The second electron miniband of an InGaAs-based superlattice with five layers in 15.2 nm

At zero in-plane momentum, an electron's envelope u(z) has H = −(d/dz) p (d/dz) + V, with p = (38.1/m) meV nm² for a relative mass m. These model layers repeat without end:

layer | material | d (nm) | V (meV) | m
1 | In0.52Al0.48As | 2 | 520 | 0.075
2 | In0.53Ga0.47As | 5 | 0 | 0.043
3 | InP | 2 | 240 | 0.08
4 | In0.52Al0.48As | 1.2 | 520 | 0.075
5 | In0.53Ga0.47As | 5 | 0 | 0.043

Enclose miniband 2 for all Bloch vectors, in meV.

All bounds are rounded outwards (lower ones down, upper ones up). Widths, gaps and percentages come from the printed bounds.

A free (Neumann) cut lets u jump, so it can only lower the levels. A hard (Dirichlet) one forces u = 0, and can only raise them. Neither leaves any dependence on the Bloch vector. Cutting all five interfaces leaves boxes with levels V + p(jπ/d)², from j = 0 if free and j = 1 if hard. Here p ≈ 508, 886, 476.3, 508, 886 and pπ²/d² ≈ 1253, 350, 1175, 3482, 350. Rounded outwards, the free levels start 0, 0, 240 and the hard ones 350, 350, 1400.

Cutting through the middles of layers 1 and 4 leaves two wells.

between layers | lowest free levels ≥ | lowest hard levels ≤
1 and 4 | 92.0, 351.5 | 117.4, 482.6
4 and 1 | 88.5, 412.2 | 169.1, 703.1

Sorted, these put miniband 2 in [92.0, 169.1] and miniband 3 above 351.5, which proves a gap between them.

Each level is certified by a count. A layer's solution with end values u and w gives ⟨H − E⟩ = a(u² + w²) − 2buw, where q = √(|E − V|/p), a = pq cot qd and b = pq/sin qd (hyperbolic if E < V). Adding these forms gives an exact Schur complement, a cyclic matrix in which neighbouring interfaces couple by −b (the last by +b if u is antiperiodic). So the levels below E number Σ ⌊qd/π⌋, over layers with E > V, plus that matrix's negative pivots (Wittrick–Williams).

By Floquet theory the bottom of miniband 2 is the second antiperiodic level. At E = 120.9, with p and q unrounded in the later columns:

layer | E − V | q | qd | a | b
1 | −399.1 | 0.8864 | 1.773 | 477.03 | 157.52
2 | 120.9 | 0.3694 | 1.847 | −92.75 | 340.19
3 | −119.1 | 0.5001 | 1.000 | 312.69 | 202.61
4 | −399.1 | 0.8864 | 1.064 | 572.10 | 352.92
5 | 120.9 | 0.3694 | 1.847 | −92.75 | 340.19

From the interface before layer 1, the diagonal is 384.28, 384.28, 219.94, 884.79, 479.35 and the corner entry 340.19. These rounded entries have pivots 384, 320, −142, 1174, 0.82, of the same signs as the exact ones, so the count is 0 + 1 = 1 and the bottom is above 120.9.

The top of miniband 2 is the second periodic level. At E = 136.3:

layer | E − V | q | qd | a | b
1 | −383.7 | 0.8691 | 1.738 | 469.67 | 160.22
2 | 136.3 | 0.3922 | 1.961 | −142.95 | 375.77
3 | −103.7 | 0.4666 | 0.933 | 303.55 | 206.77
4 | −383.7 | 0.8691 | 1.043 | 566.72 | 355.33
5 | 136.3 | 0.3922 | 1.961 | −142.95 | 375.77

From the interface before layer 1, the diagonal is 326.72, 326.72, 160.60, 870.27, 423.77 and the corner entry −375.77. These rounded entries have pivots 327, 248, −408, 975, −1.6, of the same signs as the exact ones, so the count is 0 + 2 = 2 and the top is below 136.3.

Bisecting on the same count gives the levels for each choice of cut:

cut at | bottom ≥ | top ≤ | excess over the last row's width | time
every interface | 0 | 350 | 2197% | –
every barrier | 92.0 | 169.1 | 406% | 0.3 s
middle of layer 1 only | 112.1 | 138.7 | 75% | 78 ms on average
middle of layer 2 only | 107 | 345 | 1462% | –
middle of layer 3 only | 120.7 | 141.0 | 33% | –
middle of layer 4 only | 110.0 | 154.7 | 193% | –
middle of layer 5 only | 119 | 371 | 1554% | –
no cut | 120.97 | 136.21 | – | 74 ms

The free cut in layer 4 loses about 11 at the bottom. Adding γu² just after it and subtracting γu² just before it changes nothing in the uncut crystal, but makes the bound 117.04 at γ = 160, 120.96 at γ = 320 and 107.24 at γ = 650 meV nm. These γ are chosen from the uncut crystal's edge state, as about half, once and twice its p(du/dz)/u ≈ 324 there.

With no cut, the bottom is also at most 120.98 and the top at least 136.20, so the width lies in [15.22, 15.24]. Miniband 1 ends in [103.13, 103.14], so the gap below lies in [17.83, 17.85]. Miniband 3 starts in [371.62, 371.63], so the gap above lies in [235.41, 235.43].